Glauber dynamics of a lattice gas on the Shastry–Sutherland lattice

Every site of the Shastry–Sutherland lattice (each site has 4 axial bonds and 1 diagonal bond) has a particle (●) or none (○). A configuration's weight has a factor 1/2 per axial bond with both ends occupied and 1/4 per diagonal bond with both ends occupied. At rate 1 each site is redrawn given the rest. Bound the generator's least nonzero decay rate Δ, for all large periodic systems whose sides are multiples of 6 cells.

All bounds and ranges are rounded outwards (lower limits down, upper ones up). The percentage width comes from the printed bounds.

Dobrushin's bound. A one-site difference between two coupled copies heals at rate 1. It spreads to a neighbour no faster than its influence, the total variation by which it changes that neighbour's law. So Δ ≥ 1 − Σ influence. Throughout, outside neighbours are treated as independent, even if shared or adjacent, which only adds cases. A site's law, as one neighbour (the partner) changes, with one row for each value of its odds:
other neighbours | odds ●:○ without the partner | P(●) if the partner is ●, ○ | influence
axial bond:
axial ●●●, diagonal ● | 1:32 | 1/65, 1/33 | 32/2145
axial ●●●, diagonal ○ | 1:8 | 1/17, 1/9 | 8/153
axial ●●○, diagonal ● | 1:16 | 1/33, 1/17 | 16/561
axial ●●○, diagonal ○ | 1:4 | 1/9, 1/5 | 4/45
axial ●○○, diagonal ○ | 1:2 | 1/5, 1/3 | 2/15
axial ○○○, diagonal ○ | 1:1 | 1/3, 1/2 | 1/6
diagonal bond:
axial ●●●● | 1:16 | 1/65, 1/17 | 48/1105
axial ●●●○ | 1:8 | 1/33, 1/9 | 8/99
axial ●●○○ | 1:4 | 1/17, 1/5 | 12/85
axial ●○○○ | 1:2 | 1/9, 1/3 | 2/9
axial ○○○○ | 1:1 | 1/5, 1/2 | 3/10
Here 1 − (4·1/6 + 1·0.3) gives Δ ≥ 1/30.

Pairs. Minus the generator is a sum H of projectors hₓ = 1 − (conditional average over site x), which commute unless adjacent, so H² ≥ H + Σ{h,h′} over bonds. Also {h,h′} ≥ −c(h + h′), with c the two sites' maximal correlation given the rest. The largest distinct values:
bond | their odds without each other | joint weights | c²
axial | 1:1, 1:1 | [[1,2], [2,2]] | 2²/(3·4·3·4) = 1/36
diagonal | 1:1, 1:1 | [[1,4], [4,4]] | 12²/(5·8·5·8) = 9/100
So the largest c on each bond equals the largest influence, and this gains nothing on Dobrushin.

The coefficient of h may depend on the other sites, which h leaves alone. An exact check shows {h,h′} + ah + a′h′ ≥ 0 with these a, listed by the site's odds without its partner, for partner ●, ○:
axial bond: 1:32 → 0.281, 0.011; 1:8 → 0.133, 0.047; 1:16 → 0.195, 0.024; 1:4 → 0.202, 0.074; 1:2 → 0.235, 0.104; 1:1 → 0.233, 0.124
diagonal bond: 1:16 → −0.386, 0.206; 1:8 → 0.141, 0.084; 1:4 → 0.424, 0.121; 1:2 → 0.393, 0.194; 1:1 → 0.443, 0.244
Over its bonds, a site's a add up, for example, to 2·0.133 + 2·0.024 + 0.424 = 0.738 amid axial ●●○○, diagonal ●; 0.047 + 3·0.202 + 0.084 = 0.737 amid axial ●●●○, diagonal ○; 2·0.074 + 2·0.235 + 0.121 = 0.739 amid axial ●●○○, diagonal ○; 3·0.047 + 0.202 + 0.393 = 0.736 amid axial ●○○○, diagonal ●; 3·0.104 + 0.233 + 0.194 = 0.739 amid axial ●○○○, diagonal ○; 4·0.074 + 0.443 = 0.739 amid axial ○○○○, diagonal ●; 4·0.124 + 0.244 = 0.74 amid axial ○○○○, diagonal ○. The largest possible sum is 0.74, so Δ ≥ 0.26.

Clusters. A semidefinite program shares the products in H² among the bonds and the connected sets of k sites, so that each set's Σb{h,h′} + Σah is ≥ 0 for every boundary. Then Δ ≥ 1 − Σa, summed over the sets that contain a site.
k | shapes | boundary cases | Δ ≥ (each a constant) | Δ ≥ (each a depends on the neighbours) | unknowns in the latter | seconds
2 | 2 | 36 | 0.0333 | 0.264 | 22 | 0.04
3 | 3 | 311 | 0.520 | 0.578 | 125 | 0.6
4 | 9 | 2585 | 0.538 | 0.585 | 419 | 32
Without the positive products of non-neighbours, k = 4 gives 0.583.

Upper bound. Δ ≤ ⟨H²⟩/⟨H⟩ for any test function. Take Σεₓuₓ, with u = 1, 0 on ●, ○ and ε having phases in multiples of π/3 whose differences have mean cosine −1/2 on axial bonds and −1/2 on diagonal bonds (averaging over the pattern's symmetric images gives every such bond that mean). With dₓ = hₓuₓ, the ratio is 1 + 2Σ_bonds Re(ε*ε′)⟨dd′⟩/Σ_sites |ε|²⟨d²⟩. Each average lies between its extremes over all boundary conditions of a surrounding patch:
patch | ⟨d²⟩ | ⟨dd′⟩ axial | ⟨dd′⟩ diagonal | Δ ≤
9 sites (0.02 s) | 0.152 to 0.222 | 0.0169 to 0.0321 | 0.03 to 0.0574 | 0.781
14 sites (0.04 s) | 0.157 to 0.202 | 0.0173 to 0.0284 | 0.0306 to 0.052 | 0.753
20 sites (0.5 s) | 0.166 to 0.184 | 0.0187 to 0.0241 | 0.0352 to 0.0413 | 0.702
Per cell, the last is 1 + (−8·0.0187 − 2·0.0352)/(4·0.184). So 0.585 ≤ Δ ≤ 0.702, a width of 17% of the upper bound.